Weighted clusters for the SU(3) Heisenberg model on the pendant-spin square-octagon lattice, J = (1, 1, 1)

SU(3) spins, each with three colours, sit on the infinite square-octagon lattice with one extra site hanging from every site. Its 2D cell has eight sites (A1 to A4, B1 to B4), and A3(0,−1) is A3 shifted by (0,−1) cells. Each cell's ten bonds form three symmetry classes:
class 1, J₁ = 1: A1–A2, A1–A4, A2–A3, A3–A4 (making squares)
class 2, J₂ = 1: A1–A3(0,−1), A2–A4(−1,0) (making dimers)
class 3, J₃ = 1: A1–B1, A2–B2, A3–B3, A4–B4 (to the pendant sites, making dimers)
H = Σ J Pᵢⱼ counts each bond once. Pᵢⱼ swaps two sites' colours. Bound the ground-state energy per site, e.

Bounds are rounded outwards (lower ones down, upper ones up). Unless stated otherwise, gaps and percentages come from the printed numbers.

Let p₁, p₂, p₃ be the means of ⟨P⟩ over each class. Then e = 0.5 p₁ + 0.25 p₂ + 0.5 p₃. The contents of Young diagrams with at most three rows show p₃ ≥ −1 on a bond and 2p₁ + p₂ + p₃ ≥ −2 on a four-arm star (A1, A2, A4, B1, A3(0,−1)). Multiplying by 0.25 and 0.25 and summing gives e ≥ −0.7500.

Any state bounds e from above. These repeat a unit along the given cell vectors, perhaps with commuting or disjoint gates on top, so that interval arithmetic can evaluate them on the infinite lattice.
optimized unit | repeated by | e ≤
16 unentangled spins | (1,0) (0,2) | 10⁻⁶
two 8-site clusters | (1,1) (1,−1) | −0.5209
two 8-site clusters joined by four 3-site gates | (1,1) (1,−1) | −0.5577

For Anderson's cluster bound, spread one cell's total couplings, 4 for p₁, 2 for p₂ and 4 for p₃, over the matching terms in a cluster, to make an operator W. Averaged over its symmetry copies, ⟨W⟩ = 8e in the ground state, so e ≥ λ/8 for its lowest eigenvalue λ. The weights can be tuned, and other terms added with weights that cancel over equivalent places, since neither changes that average. These are five of 38 clusters tried with tuned weights, each the best trade-off of bound and simplicity in its size range, except III, picked as a weaker contrast:
I, A1 with its four neighbours and one further site: A1, A3(0,−1), B1, B3(0,−1), A2, A4
II, A1 with its four neighbours and three further sites: A1, A3(0,−1), B1, B3(0,−1), A2, A4, B2, B4
III, a class-2 bond with its six neighbours: A1, A3(0,−1), B1, B3(0,−1), A2, A4, A2(0,−1), A4(0,−1)
IV, A1 with its four neighbours and four further sites: A1, A3(0,−1), B1, A2, A4, A3, B3(0,−1), B2, B4
V, A1 with its four neighbours and six further sites: A1, A3(0,−1), B1, A2, A4, A3, B3(0,−1), B2, B4, A2(1,0), A4(−1,0)

The table has certified lower bounds on e, with the number of free weights in brackets. The gap is from a row's best bound to the best trial state's energy, relative to 0.9744, that state's depth below the infinite-temperature energy 5/12.
cluster | sites | bonds by class | equal weights | tuned weights | added pair terms | added three-site terms | gap | seconds
I | 6 | 2+1+2 | −0.7286 | −0.7259 (1) | −0.7256 (2) | −0.7248 (4) | 17% | 0.2
II | 8 | 2+1+4 | −0.7333 | −0.6786 (2) | −0.6488 (4) | −0.6351 (8) | 7.9% | 0.4
III | 8 | 4+1+2 | −0.7242 | none free | none free | none free | 17% | <0.1
IV | 9 | 4+1+4 | −0.7656 | −0.6774 (3) | −0.6383 (8) | −0.6281 (21) | 7.2% | 1
V | 11 | 4+3+4 | −0.6934 | −0.6617 (4) | −0.6182 (14) | not run | 6.2% | 8
On V, tuned weights close 23% of the gap from −0.6934 and added pair terms 32%.

Number the sites of V from 1 to 11. Each row's terms share its weight evenly.
for | terms | equal weight | mean in a ground state of that W | tuned weight
p₁ | 1–4, 1–5 | 2 | −0.107 | 3.2
p₁ | 4–6, 5–6 | 2 | −0.463 | 0.8
p₂ | 1–2 | 2/3 | −0.415 | 1.3
p₂ | 4–11, 5–10 | 4/3 | −0.406 | 0.7
p₃ | 1–3 | 1 | −0.828 | 1.8
p₃ | 2–7 | 1 | −0.938 | 0.8
p₃ | 4–8, 5–9 | 2 | −0.911 | 1.4
Equal weights let p₁ be −0.463 on 4–6 but −0.107 on the equivalent 1–4. Tuning gives these two terms the weights 0.40 and 1.6, and both means become −0.299 in a mixture of the tuned W's lowest states. For the Young diagrams [5,3,3], [4,4,3], [6,3,2], [5,4,2], [7,3,1], W's lowest levels are −5.2931, −5.2726, −5.1067, −5.0650, −4.6875, and no other sector goes below the least of them. With these rounded weights, interval Cholesky factorization proves W ≥ −5.2931, so e ≥ −0.6617.

That optimum still tells apart operators that the lattice makes equivalent. Added terms equalize the sets (a), (b) and (c) in turn, each the best of up to four tried, using six of the ten further free weights.
set | added terms | mean just before its turn | weight
(a) | P on 1–7 | 0.242 | 0.445
(a) | P on 2–3 | −0.152 | −0.252
(a) | P on 8–11, 9–10 | −0.547 | −0.193
(b) | P on 1–8, 1–9 | 0.272 | 0.593
(b) | P on 3–4, 3–5 | 0.080 | −0.303
(b) | P on 6–8, 6–9 | −0.454 | −0.29
(c) | P on 1–10, 1–11 | 0.531 | 0.16
(c) | P on 2–4, 2–5 | 0.437 | −0.053
(c) | P on 6–10, 6–11 | −0.220 | −0.107
The seven earlier weights are now 3.117, 0.883, 1.195, 0.805, 2.474, 0.088, 1.438. With this rounding, W ≥ −4.9525, so e ≥ −0.6191, a gain of 0.0426. With unrounded weights, the three steps bring 50%, 35% and 15% of the gain. The table's −0.6182 comes from a separate certificate, with all 14 free weights tuned to seven decimals.

The best lower bound is the table's entry for V with added pair terms, whose certificate isn't printed. So −0.6182 ≤ e ≤ −0.5577, which is 0.5577 to 0.6182 below the unentangled state's 0. Diagonalizing 8 sites with periods (1,0) (0,1) gives an uncertified −0.4990, which the upper bound rules out for the infinite lattice.
uncertified mean | optimum of cluster V | best trial state | difference × coefficient in e
p₁ | −0.2882 | −0.2555 | 0.0164
p₂ | −0.3681 | −0.0973 | 0.0677
p₃ | −0.7640 | −0.8114 | −0.0237
The last column adds up to 0.0604, which differs from cluster V's gap of 0.0605 owing to rounding.

Retuning cluster IV, without added terms, at other values of J₂ gives these bounds, beside its uncertified means:
J₂ | e ≥ | p₁ | p₂ | p₃
0.25 | −0.6337 | −0.41 | −0.05 | −0.85
0.5 | −0.6403 | −0.41 | −0.17 | −0.83
0.75 | −0.6553 | −0.39 | −0.30 | −0.81
1.25 | −0.7047 | −0.35 | −0.47 | −0.76
1.5 | −0.7363 | −0.32 | −0.54 | −0.75
2 | −0.8123 | −0.24 | −0.80 | −0.58
Used as a trial state at another J₂, the original ground state has energy e + (0.25 p₂)(J₂ − 1), which can't be below that row's bound. Since e ≤ −0.5577, J₂ = 0.25 gives p₂ ≤ (−0.6337 + 0.5577)/(−0.1875) ≤ 0.406.